A moment bootstrap for the Kondo lattice model on the diamond lattice at n = 1

Spin-½ electrons move on an infinite three-dimensional lattice with sites A and B in each cell. Each site i also has a localized spin ½, labelled i′. Each cell's bonds, with the far end's cell offset in brackets, are A–B, B–A(1,0,0), B–A(0,1,0), B–A(0,0,1). Each site has four bonds.

  H = −Σ_bonds t T_ij + Σ_sites J_K S_i·S_i′,

with T_ij = Σ_σ (c†_iσ c_jσ + h.c.), q_i = n_i − 1 and S_i the spin at i. Here t = 1 and J_K = −4. There is n = 1 electron per site, and e is the ground-state energy per site. Which families of operators raise the lower bound on e most?

Bounds on e are rounded outwards (lower ones down, upper ones up). Gaps and percentages come from the rounded bounds.

For any operators O_a, the matrix ⟨O_a† O_b⟩ is positive semidefinite. The expectation values (moments) of a ground state averaged over the symmetries of H, particle–hole included, obey this. So the least energy of all symmetric moments that do, and that have the given density, is a lower bound, which a sum of squares certifies. Sites are named by position, so B100 is site B of cell (1,0,0). The equation of motion
  [c↑(A111), H] = −[c↑(B011) + c↑(B101) + c↑(B110) + c↑(B111)] − 2(S(A111′)·σ c(A111))↑
suggests which O to try, with σ the Pauli matrices.

Positive density matrices on single bonds, kept throughout, give e ≥ −4.2474. At that optimum the amplitudes g = ⟨c†_i↑ c_j↑⟩ around the unprimed orbital of a site have Σg² = 4 × 0.4796² ≈ 0.920, above Pauli's limit ⟨n↑⟩(1 − ⟨n↑⟩) = 0.500 × 0.500 ≈ 0.250. Operators are taken from windows: those of radius 0 to 2, counted in bonds, around the sites A000 B000 hold 2, 8 and 26 sites. Taking as O every c_i and c†_i in the largest window gives −2.8247. That optimum has Σg² = 4 × 0.238² ≈ 0.227. The orbital is empty, spin up, spin down or doubly occupied with probabilities 0.041, 0.459, 0.459 and 0.041, for which Cauchy–Schwarz allows 0.459(√0.041 + √0.041)² ≈ 0.075, so no state has these moments. Adding b_iσ = (2n_i,−σ − 1)c_iσ and S_i′ c_i gives −2.3129. With windows of radius 0, 1 and 2 this bound is −4.2474, −2.3874 and −2.3129.

Upper bounds come from trial states. Uncorrelated sites, filled at random so as to minimize just the on-site terms, have energy −1. A Fermi sea among frozen local spins (hardly any net spin) gives e ≤ −2.1101. Separate rods holding 5/8 of the bonds, in matrix-product states of bond dimension 50, give e ≤ −1.8282. A gap is the distance from a lower bound to −2.1101, relative to the energy −1 + 2.1101 = 1.1101 gained over the uncorrelated sites.

Each round now tries every remaining family and keeps the best. One-site operators fill the window of radius 2, and the others that of radius 1, which has 7 bonds. Here a pair i, j is a bond; a triple i, j, k is any three connected sites; l is two bonds from i. Adjoints and all spin components are included, and an index may be primed. The 3-site ρ is the density matrix of the sites A000 B000 A001. A ground state also has ⟨[H, O]⟩ = 0, which is tried for number-conserving O of low degree whose equation needs no new moments. Trials above a size limit were skipped. Each entry is the rise of the rounded lower bound, in percent of the distance 0.2028 from −2.3129 to the upper bound, and 0 stands for anything under 0.05.
family | new moments at first | round 1 | round 2 | round 3 | round 4 | round 5 | round 6
{n_i, n_i², S_i S_i′, S_i, c†_i c_j} | 133 | 0.3 | 0 | 0 | 0 | 0 | 0
{c_i c_i, c_i c_j} | 17 | 0.3 | 0 | 0.1 | 0 | 0 | 0
q_i c_j | 27 | 1.8 | 0.4 | 0.8 | 0.4 | 0.4 | 0.3
S_i c_j | 89 | 9.4 | kept | kept | kept | kept | kept
c†_i c_j c_j | 27 | 0.9 | 0.2 | 0.9 | 0.5 | 0.5 | kept
q_i q_j | 4 | 0 | 0 | 0 | 0 | 0 | 0
S_i b_j | 89 | 2.6 | 2.3 | 1.8 | kept | kept | kept
q_i b_j | 27 | 1.6 | 0.5 | 0.6 | 0.1 | 0.2 | 0.2
c†_i c_j c_k | 241 | 0 | 0.4 | 0.5 | 0.1 | 0.4 | not tried
c_i c_j c_k | 29 | 0 | 0 | 0 | 0 | 0 | 0
c†_i c_l | 29 | 0 | 0 | 0 | 0 | 0 | 0
S_i c_l | 199 | 0.3 | 4.7 | 1.3 | 1.4 | kept | kept
3-site ρ | 387 | 2.1 | 5.0 | kept | kept | kept | kept
⟨[H, O]⟩ = 0 | 0 | 0 | 0 | 0.3 | 0.1 | 0.3 | 0.1
Once S_i c_j is in, the gain from S_i c_l grows from 0.3% to 4.7%. Once S_i c_j is in, the gain from 3-site ρ grows from 2.1% to 5.0%. Most of what S_i c_l offered in round 2 is also supplied by 3-site ρ. Most of what q_i c_j offered in round 1 is also supplied by S_i c_j.

In the ladder each row adds to those above it. The last columns are some uncertified means at one optimum. Sums and limits use their unrounded values.
added | moments | largest matrix | seconds for this solve alone | lower bound | gap | S_i·S_i′ | T_ij | Σg² | its Cauchy–Schwarz limit
bonds only | 25 | 10 | <0.1 | −4.2474 | 193% | 0.103 | 1.918 | 0.920 | 0.248
c_i | 32 | 26 | <0.1 | −2.8247 | 64% | 0.230 | 0.953 | 0.227 | 0.075
{b_i, S_i′ c_i} | 70 | 78 | 0.1 | −2.3129 | 18% | 0.150 | 0.856 | 0.183 | 0.236
S_i c_j | 159 | 106 | 0.3 | −2.2939 | 17% | 0.144 | 0.859 | 0.184 | 0.238
3-site ρ | 529 | 106 | 2 | −2.2838 | 16% | 0.142 | 0.857 | 0.184 | 0.239
S_i b_j | 633 | 134 | 2 | −2.2801 | 15% | 0.140 | 0.860 | 0.185 | 0.239
S_i c_l | 895 | 182 | 5 | −2.2772 | 15% | 0.140 | 0.859 | 0.184 | 0.240
c†_i c_j c_j | 943 | 196 | 4 | −2.2762 | 15% | 0.139 | 0.859 | 0.185 | 0.239
q_i c_j | 995 | 210 | 5 | −2.2756 | 15% | 0.139 | 0.859 | 0.185 | 0.239
all the others at once | 1566 | 296 | 14 | −2.2731 | 15% | 0.139 | 0.859 | 0.184 | 0.239
A spin with four neighbours has Σ_j S_i·S_j ≥ −1.5. In the row 'c_i', the unprimed orbital of a site holds a spin with probability 0.918, which allows −1.377, yet the sum is −1.881. The later rows respect this to 0.01 on that orbital.

From the bound −2.2756 after round 6, leaving out {b_i, S_i′ c_i} costs 0.1700; c_i costs 0.0975; S_i c_j costs 0.0142; 3-site ρ costs 0.0042; S_i c_l costs 0.0032; S_i b_j costs 0.0030; c†_i c_j c_j costs 0.0007; q_i c_j costs 0.0006.

The gap 0.1630 of the best bound splits among the terms of H by the difference of their uncertified means:
term | coefficient per site | mean in the bound | in the best trial state | part of the gap
S_i·S_i′ | −4 | 0.1389 | 0.1339 | 0.020
T_ij | −2 | 0.8587 | 0.7873 | 0.143

Result: −2.2731 ≤ e ≤ −2.1101, a gap of 15%.